A sum of squares for spinless fermions on a star with three arms

The c are fermion operators, and n = c†c. There are N particles. Enclose the lowest eigenvalue E₀ of
  H = 2n₁n₂ + 2n₁n₃ + 2n₁n₄ − (c†₁c₂ + c†₁c₃ + c†₁c₄ + h.c.); N = 2

The aim is to write the energy as a constant plus squares A†A, whose means cannot be negative. H is unchanged by complex conjugation and the site permutations (2 3 4) and (2 3). Average the ground state over the group that these generate, and write ≃ between operators that then have equal means. Then H ≃ −6c†₁c₂ + 6n₁n₂. Take
  A₁ = 3c₁ − 2c₂ − 2c₃ − c₄ − 2n₁c₄ + 6n₄c₁
    A₁†A₁ = 9n₁ + 4n₂ + 4n₃ + n₄ + 80n₁n₄ − (6c†₁c₂ + 6c†₁c₃ + 3c†₁c₄ − 4c†₂c₃ − 2c†₂c₄ − 2c†₃c₄ − 4n₁c†₂c₄ − 4n₁c†₃c₄ + 12n₄c†₁c₂ + 12n₄c†₁c₃ + h.c.) ≃ 9n₁ + 9n₂ − 30c†₁c₂ + 16c†₂c₃ + 80n₁n₂ + 16n₁c†₂c₃ − 48n₂c†₁c₃
  A₂ = 12c†₁ + 5c†₂ + 3c†₃ + 3c†₄ − 2n₁c†₂ + 5n₁c†₃ + 2n₁c†₄ − 9n₂c†₁
    A₂†A₂ = 187 − 89n₁ − 160n₂ − 9n₃ − 9n₄ + 151n₁n₂ − 55n₁n₃ − 16n₁n₄ − (9c†₁c₂ + 96c†₁c₃ + 60c†₁c₄ + 15c†₂c₃ + 15c†₂c₄ + 9c†₃c₄ + 9n₁c†₂c₃ + 31n₁c†₃c₄ − 72n₂c†₁c₃ − 45n₂c†₁c₄ + h.c.) ≃ 187 − 89n₁ − 178n₂ − 330c†₁c₂ − 78c†₂c₃ + 80n₁n₂ − 80n₁c†₂c₃ + 234n₂c†₁c₃
  (Σn − 2) ≃ −2 + n₁ + 3n₂, whose mean is 0
Let W = 5A₁†A₁ + A₂†A₂ + 44(Σn − 2), and compare it with the energy term by term:
operator | coefficient in W | in 80H
c†₁c₂ | 5·(−30) − 330 = −480 | −480
n₁n₂ | 5·80 + 80 = 480 | 480
n₁ | 5·9 − 89 + 44 = 0 | 0
n₂ | 5·9 − 178 + 44·3 = −1 | 0
c†₂c₃ | 5·16 − 78 = 2 | 0
n₂c†₁c₃ | 5·(−48) + 234 = −6 | 0
n₁c†₂c₃ | 5·16 − 80 = 0 | 0
1 | 187 + 44·(−2) = 99 | 0
So 80H ≃ W − 99 + n₂ − 2c†₂c₃ + 6n₂c†₁c₃. As ⟨W⟩ ≥ 0 and products of n's have means in [0, 1] and the other terms in [−½, ½], E₀ ≥ (−99 − 1 − 3)/80 = −1.2875.

For an upper bound, take the state (unnormalized; a ket lists its sites' occupations, and its own creation operators stand in the order of those sites):
  |1100⟩ − |1010⟩ − 2|0110⟩ − |0101⟩ + |0011⟩ on sites 1, 2, 3 and 4, with ⟨c†₁c₂⟩ = ⟨c†₁c₃⟩ = ⟨c†₁c₄⟩ = 1/4, ⟨n₁n₂⟩ = ⟨n₁n₃⟩ = 1/8, ⟨n₁n₄⟩ = 0
This gives −6·(1/4) = −3/2 from the hopping and 4·(1/8) = 1/2 from the interaction. So ⟨H⟩ = −1.

Hence −1.2875 ≤ E₀ ≤ −1, a gap of 19% of the energy that the trial state gains by hopping (1.5). Numerically (uncertified) E₀ ≈ −1.0000, so the lower bound has all of the slack. Of the unrounded lower bound's slack in the ground state, in shares rounded to add up, the squares in turn hold 29%, 49%, and the leftover terms 22%.